Ground-state phase diagram of the hard-core lattice gas on the stretched diamond lattice

The infinite stretched diamond lattice has sites (0,0,0), (1,1,1), repeated with periods (2,2,0), (2,−2,0) and (2,0,2), with metric R² = x² + y² + 3z². Each site has an occupation n = 0 or 1, and H = Σ V nᵢnⱼ − Σ μ nᵢ, counting each pair once, with couplings labelled by symmetry class. No two particles may form a pair of class 1.

class | R² | example | pairs per site
1 | 5 | (0,0,0) to (1,1,1) | 2
2 | 8 | (0,0,0) to (2,2,0) | 2
3 | 13 | (0,0,0) to (−3,1,1) | 4

Bound the ground-state energy per site, E₀, for all real V₂, V₃ and μ.

With spatial averages θ = ⟨n⟩ and P = ⟨nᵢnⱼ⟩, the energy per site is E = −μθ + 2V₂P₂ + 4V₃P₃. An inequality that holds in every state of a small cluster can be averaged over all the cluster's symmetry images. That makes it a linear constraint on these moments in any configuration, periodic or not. Below, a, b, c, … are the values on a cluster's sites, in order, and brackets give the classes of their pairs.

On the right triangle a (0,0,0), b (−2,2,0), c (1,1,1) [ac excluded; ab in class 2; bc in 3], the integer N = a−b+c has ⟨N⟩ = θ and ⟨N²⟩ = 3θ − 2P₂ − 2P₃, so N(N−1) ≥ 0 gives L₁ = θ − P₂ − P₃ ≥ 0.
On the triangle a (0,0,0), b (2,2,0), c (1,1,1) [ac, bc excluded; ab in 2], (a+b+c−1)(a+b+c−2) ≥ 0 gives L₂ = 1 − 3θ + P₂ ≥ 0.
On the tetrahedron a (0,0,0), b (2,2,0), c (3,−1,1), d (1,1,1) [ad, bd excluded; ab, cd in 2; ac, bc in 3], N = a+b−c+d has ⟨N⟩ = 2θ and ⟨N²⟩ = 4θ − 4P₃, so N(N−1) ≥ 0 gives L₃ = θ − 2P₃ ≥ 0.
On the sites of L₃, N = a+b+c+d has ⟨N⟩ = 4θ and ⟨N²⟩ = 4θ + 4P₂ + 4P₃, so (N−1)(N−2) ≥ 0 gives L₄ = 1 − 4θ + 2P₂ + 2P₃ ≥ 0.
On a (0,0,0), b (2,2,0), c (−1,−1,1), d (1,1,1), e (3,3,1), f (2,0,2), g (0,2,2), add these lines, whose means follow the arrows:
  c + e − (a + b + d) → −θ
  ab + fg − (cd + de) → 0, in class 2
  −(cf + cg + ef + eg) → −4P₃
Over 40 allowed states the least sum is −1, so L₅ = 1 − θ − 4P₃ ≥ 0.

These, with the obvious P₂ ≥ 0 and P₃ ≥ 0, enclose a polytope with 6 vertices. As E is linear, its least value at a vertex bounds E₀ from below.

vertex | k with Lₖ = 0 | θ | P₂ | P₃ | E
I | 1, 2, 4 | 1/2 | 1/2 | 0 | (2V₂ − μ)/2
II | 1, 3 | 0 | 0 | 0 | 0
III | 4 | 1/4 | 0 | 0 | −μ/4
IV | 2, 3, 4, 5 | 1/3 | 0 | 1/6 | (2V₃ − μ)/3
V | 1, 3, 5 | 1/3 | 1/6 | 1/6 | (V₂ + 2V₃ − μ)/3
VI | 1, 2, 5 | 3/7 | 2/7 | 1/7 | (4V₂ + 4V₃ − 3μ)/7

Periodic structures realize these:
I: particles only where x ≡ 1 mod 2 (2-site cell, space group I-4m2).
II: the empty lattice.
III: particles only where y ≡ 0 mod 4 (4-site cell, space group C222).
IV: particles only where y ≡ 0 mod 3 (6-site cell, space group Fddd).
V: particles only at (1,1,−3), (0,0,0), (2,2,0), (−1,3,1), (1,5,1), (−1,1,3), (2,2,4), (0,4,4), with periods (4,4,0), (4,−4,0), (0,−2,6) (24-site cell, space group C2/c).

No structure was found for VI, so the bounds do not meet everywhere. At μ = 0, V₂ = −1, V₃ = −1, for example, VI and I give −8/7 ≤ E₀ ≤ −1, a gap of 14% of the range of the realized vertices' energies, −1 to 0. A realized vertex is a ground state wherever no adjacent vertex (in brackets) is lower:
I: μ ≥ 2V₂ (II), μ ≥ 4V₂ (III), 4V₃ + μ ≥ 6V₂ (IV), 8V₃ + μ ≥ 6V₂ (VI).
II: 2V₂ ≥ μ (I), μ ≤ 0 (III), 2V₃ ≥ μ (IV), V₂ + 2V₃ ≥ μ (V).
III: 4V₂ ≥ μ (I), μ ≥ 0 (II), 8V₃ ≥ μ (IV).
IV: 6V₂ ≥ 4V₃ + μ (I), μ ≥ 2V₃ (II), μ ≥ 8V₃ (III), V₂ ≥ 0 (V), 6V₂ ≥ V₃ + μ (VI).
V: μ ≥ V₂ + 2V₃ (II), V₂ ≤ 0 (IV), 5V₂ ≥ 2V₃ + 2μ (VI).

The last table starts from the box in which each moment has its own range, and admits the Lₖ by cluster size. It counts the region's vertices and those that a structure realizes. The searches whose results were kept took 0.2 s, with candidate clusters and inequalities already listed.

inequalities | vertices | realized | relative volume
none | 8 | 1 | 163
up to 3 sites | 4 | 2 | 1.51
up to 4 sites | 5 | 4 | 1.02
up to 7 sites | 6 | 5 | 1.00